An organic radical with 14 nuclei, in a field

An electron spin 1/2 has H = 60 Sᶻ + Σ A S·I (model values, MHz) with 1 × ¹³C (I = 1/2, A = 24), 2 × ²H (I = 1, A = 20), 2 × ¹⁹F (I = 1/2, A = 4) and 9 × ¹⁹F (I = 1/2, A = 1). Bound the lowest energy E at M = Sᶻ + Σ Iᶻ = −11/2, −1/2 and 11/2.

Bounds are rounded outwards (lower ones down, upper ones up), and the pieces' minima and the coefficients in Hψ/ψ are rounded down. Gains and percentages come from the printed bounds.

A star of bonds has no sign problem, so by Perron–Frobenius each group's total spin K is maximal in the lowest state, K = (1/2, 2, 1, 9/2). Give each a piece A S·K + βSᶻ − μm, with m = Sᶻ + Kᶻ. These sum to H − μM if Σβ = 60 + 3μ, and then E ≥ μM + the sum of their minima. Their lower Breit–Rabi levels are −A/4 − μm − ½√(A²(K+½)² + 2Aβm + β²), or AK/2 ± β/2 − μm in the stretched states m = ±(K+½). With μ = 0, β = (32, 23, 5, 0) gives E ≥ −26.000 − 38.201 − 5.500 − 2.750 = −72.451 at every M.

Barta's bound is E ≥ min Hψ/ψ for any ψ > 0, with the off-diagonal elements made negative. View a group as 2K qubits with n up, and take ψ = Π zⁿ. To the diagonal energy, flip-flops add −Σ|A|z(2K − n)/2 with the electron up, and −Σ|A|n/(2z) with it down.

M = −11/2. The basis state Sᶻ = −1/2, Kᶻ = (1/2, 0, −1, −9/2) gives E ≤ −(60 + 24×1/2 − 4×1 − 1×9/2)/2 = −31.75. With μ = −5.4 the minima are:
  A = 24, β = 11, at m = 0: −6 − ½√(24² + 11²) ≥ −19.201
  A = 20, β = 32, at m = 1/2: −5 + 2.7 − ½√(50² + 640 + 32²) ≥ −34.565
  A = 4, β = 1, at m = −3/2 (stretched): 2 − 0.5 − 8.1 ≥ −6.600
  A = 1, β = −0.2, at m = −5 (stretched): 2.25 + 0.1 − 27 ≥ −24.650
So E ≥ −19.201 − 34.565 − 6.600 − 24.650 + 29.7 = −55.316. With z = (1.48, 1.04, 0.114, 0.0262), Hψ/ψ is at least:
  electron up, Σn = 2: −60.184 + 29.76n₁ + 20.4n₂ + 2.228n₃ + 0.513n₄, least at (0, 0, 0, 2): −59.158
  electron down, Σn = 3: 0.25 − 20.109n₁ − 19.616n₂ − 19.544n₃ − 19.584n₄, least at (1, 2, 0, 0): −59.091
So E ≥ −59.158 by Barta. Diagonalizing 24 states certifies [−45.9897, −45.9896], with ⟨Kᶻ⟩ ≈ (0.14, 0.14, −0.97, −4.49).

M = −1/2. The basis state Sᶻ = −1/2, Kᶻ = (1/2, 2, 1, −7/2) gives E ≤ −(60 + 24×1/2 + 20×2 + 4×1 − 1×7/2)/2 = −56.25. With μ = −0.7 the minima are:
  A = 24, β = 28, at m = 0: −6 − ½√(24² + 28²) ≥ −24.440
  A = 20, β = 17, at m = 3/2: −5 + 1.05 − ½√(50² + 1020 + 17²) ≥ −34.809
  A = 4, β = 5, at m = 1/2: −1 + 0.35 − ½√(6² + 20 + 5²) ≥ −5.150
  A = 1, β = 7.9, at m = −3: −0.25 − 2.1 − ½√(5² − 47.4 + 7.9²) ≥ −5.513
So E ≥ −24.440 − 34.809 − 5.150 − 5.513 + 0.35 = −69.562. With z = (1.65, 1.65, 1.65, 1.17), Hψ/ψ is at least:
  electron up, Σn = 7: −97.915 + 31.8n₁ + 26.5n₂ + 5.3n₃ + 1.085n₄, least at (0, 0, 0, 7): −90.32
  electron down, Σn = 8: 0.25 − 19.273n₁ − 16.061n₂ − 3.213n₃ − 0.928n₄, least at (1, 4, 2, 1): −90.621
So E ≥ −90.621 by Barta. Diagonalizing 60 states certifies [−61.4524, −61.4523], with ⟨Kᶻ⟩ ≈ (0.49, 1.96, 0.99, −3.49).

M = 11/2. The basis state Sᶻ = −1/2, Kᶻ = (1/2, 2, 1, 5/2) gives E ≤ −(60 + 24×1/2 + 20×2 + 4×1 + 1×5/2)/2 = −59.25. With μ = −0.2 the minima are:
  A = 24, β = 30.4, at m = 0: −6 − ½√(24² + 30.4²) ≥ −25.366
  A = 20, β = 21, at m = 3/2: −5 + 0.3 − ½√(50² + 1260 + 21²) ≥ −37.108
  A = 4, β = 5, at m = 1/2: −1 + 0.1 − ½√(6² + 20 + 5²) ≥ −5.400
  A = 1, β = 3, at m = 4: −0.25 + 0.8 − ½√(5² + 24 + 3²) ≥ −3.258
So E ≥ −25.366 − 37.108 − 5.400 − 3.258 − 1.1 = −72.232. With z = (2.76, 3.51, 21.6, 89.3), Hψ/ψ is at least:
  electron up, Σn = 13: −662.02 + 45.12n₁ + 45.1n₂ + 45.2n₃ + 45.15n₄, least at (1, 4, 0, 8): −75.3
  electron down, Σn = 14: 0.25 − 16.348n₁ − 12.85n₂ − 2.093n₃ − 0.506n₄, least at (1, 4, 2, 7): −75.226
So E ≥ −75.3 by Barta. Diagonalizing 24 states certifies [−64.2081, −64.2080], with ⟨Kᶻ⟩ ≈ (0.49, 1.97, 1.00, 2.51).

Each bound's distance from the upper end of E's enclosure, relative to that end's gain below the basis state. The last two bounds optimize a log ψ that is quadratic in the n's:
M | gain | pieces | Barta | quadratic, lower | quadratic, upper
−11/2 | 14.2396 | 65% | 92% | −46.009 (0.14%) | −45.9895 (<0.01%)
−1/2 | 5.2023 | 156% | 561% | −61.92 (9.0%) | −61.4518 (<0.01%)
11/2 | 4.958 | 162% | 224% | −64.41 (4.1%) | −64.2079 (<0.01%)